A moment bootstrap for the Hubbard model on the simple cubic lattice at n = 2/3

Spin-½ electrons move on an infinite three-dimensional lattice. The bond vectors, in the lattice basis, are (1,0,0), (0,1,0), (0,0,1). Each site has six bonds.

  H = −Σ_bonds t T_ij + Σ_sites U d_i,

with T_ij = Σ_σ (c†_iσ c_jσ + h.c.), n_i = n_i↑ + n_i↓ and d_i = n_i↑ n_i↓. Here t = 1 and U = 2. There are n = 2/3 electrons per site, and e is the ground-state energy per site. Which families of operators raise the lower bound on e most?

Bounds on e are rounded outwards (lower ones down, upper ones up). Gaps and percentages come from the rounded bounds.

For any operators O_a, the matrix ⟨O_a† O_b⟩ is positive semidefinite. The expectation values (moments) of a ground state averaged over the symmetries of H obey this. So the least energy of all symmetric moments that do, and that have the given density, is a lower bound, which a sum of squares certifies. Sites are named by position, so 100 is the site at (1,0,0). The equation of motion
  [c↑(111), H] = −[c↑(011) + c↑(101) + c↑(110) + c↑(112) + c↑(121) + c↑(211)] + 2 n↓(111) c↑(111)
suggests which O to try.

Positive density matrices on single bonds, kept throughout, give e ≥ −3.8403. At that optimum the amplitudes g = ⟨c†_i↑ c_j↑⟩ around a site have Σg² = 6 × 0.33276² ≈ 0.664, above Pauli's limit ⟨n↑⟩(1 − ⟨n↑⟩) = 0.333 × 0.667 ≈ 0.222. Operators are taken from windows: those of radius 0 to 2, counted in bonds, around the sites 000 001 hold 2, 12 and 38 sites. Taking as O every c_i and c†_i in the largest window gives −1.9749. That optimum has Σg² = 6 × 0.16457² ≈ 0.162. The site is empty, spin up, spin down or doubly occupied with probabilities 0.333, 0.3335, 0.3335 and 0, for which Cauchy–Schwarz allows 0.3335(√0.333 + √0)² ≈ 0.111, so no state has these moments. Adding b_iσ = (2n_i,−σ − 1)c_iσ gives −1.7989. With windows of radius 0, 1 and 2 this bound is −3.8403, −1.9438 and −1.7989.

Upper bounds come from trial states. Uncorrelated sites, filled at random so as to minimize just the on-site terms, have energy 0. A Hartree–Fock state with no appreciable local spins and about equal densities on all sites gives e ≤ −1.5864. Separate rods holding 2/3 of the bonds, in matrix-product states of bond dimension 50, give e ≤ −1.2070. A gap is the distance from a lower bound to −1.5864, relative to the energy 1.5864 gained over the uncorrelated sites.

Each round now tries every remaining family and keeps the best. One-site operators fill the window of radius 2, and the others that of radius 1, which has 15 bonds. Here a pair i, j is a bond; a triple i, j, k is any three connected sites; l is two bonds from i; ñ_i = n_i − 1; S is the spin. Adjoints and all spin components are included. The 4-site ρ is the density matrix of the sites 000 001 010 011. Trials above a size limit were skipped. Each entry is the rise of the rounded lower bound, in percent of the distance 0.2125 from −1.7989 to the upper bound, and 0 stands for anything under 0.05.
family | new moments at first | round 1 | round 2 | round 3 | round 4
{n_i, n_i², S_i, c†_i c_j} | 125 | 0 | 0 | 0 | 0
{c_i c_i, c_i c_j} | 44 | 0 | 0 | 0 | 0
ñ_i c_j | 75 | 0.8 | 0.3 | 0.1 | 0.1
S_i c_j | 93 | 2.2 | kept | kept | kept
c†_i c_j c_j | 75 | 0.1 | 0 | 0 | 0
S_i S_j | 24 | 0 | 0 | 0 | 0
S_i b_j | 93 | 0.9 | 0.1 | 0.4 | kept
ñ_i ñ_j c_k | 692 | 0 | 0 | not tried | not tried
c†_i c_l | 103 | 0 | 0 | 0 | 0
ñ_i c_l | 178 | 0 | 0 | 0.1 | 0.1
S_i c_l | 248 | 0.5 | 0.8 | kept | kept
4-site ρ | 162 | 0 | 0 | 0.1 | 0

In the ladder each row adds to those above it. The last columns are some uncertified means at one optimum. Sums and limits use their unrounded values.
added | moments | largest matrix | seconds for this solve alone | lower bound | gap | d_i | T_ij | S_i·S_j | Σg² | its Cauchy–Schwarz limit
bonds only | 10 | 4 | <0.1 | −3.8403 | 142% | 0.076 | 1.331 | −0.135 | 0.664 | 0.216
c_i | 24 | 38 | <0.1 | −1.9749 | 24% | 0.000 | 0.658 | −0.079 | 0.162 | 0.111
b_i | 52 | 76 | 0.2 | −1.7989 | 13% | 0.067 | 0.645 | −0.104 | 0.156 | 0.212
S_i c_j | 145 | 106 | 0.5 | −1.7943 | 13% | 0.073 | 0.647 | −0.053 | 0.157 | 0.214
S_i c_l | 454 | 166 | 3 | −1.7926 | 13% | 0.074 | 0.647 | −0.048 | 0.157 | 0.215
S_i b_j | 677 | 196 | 9 | −1.7918 | 13% | 0.075 | 0.647 | −0.049 | 0.157 | 0.215
ñ_i c_l | 1066 | 256 | 23 | −1.7916 | 13% | 0.075 | 0.647 | −0.049 | 0.157 | 0.215

From the bound −1.7916 after round 4, leaving out c_i costs 0.8024; b_i costs 0.1222; S_i c_j costs 0.0041; S_i c_l costs 0.0023; S_i b_j costs 0.0007; ñ_i c_l costs 0.0002.

The gap 0.2052 of the best bound splits among the terms of H by the difference of their uncertified means:
term | coefficient per site | mean in the bound | in the best trial state | part of the gap
d_i | 2 | 0.0750 | 0.1111 | 0.072
T_ij | −3 | 0.6472 | 0.6029 | 0.133

Result: −1.7916 ≤ e ≤ −1.5864, a gap of 13%.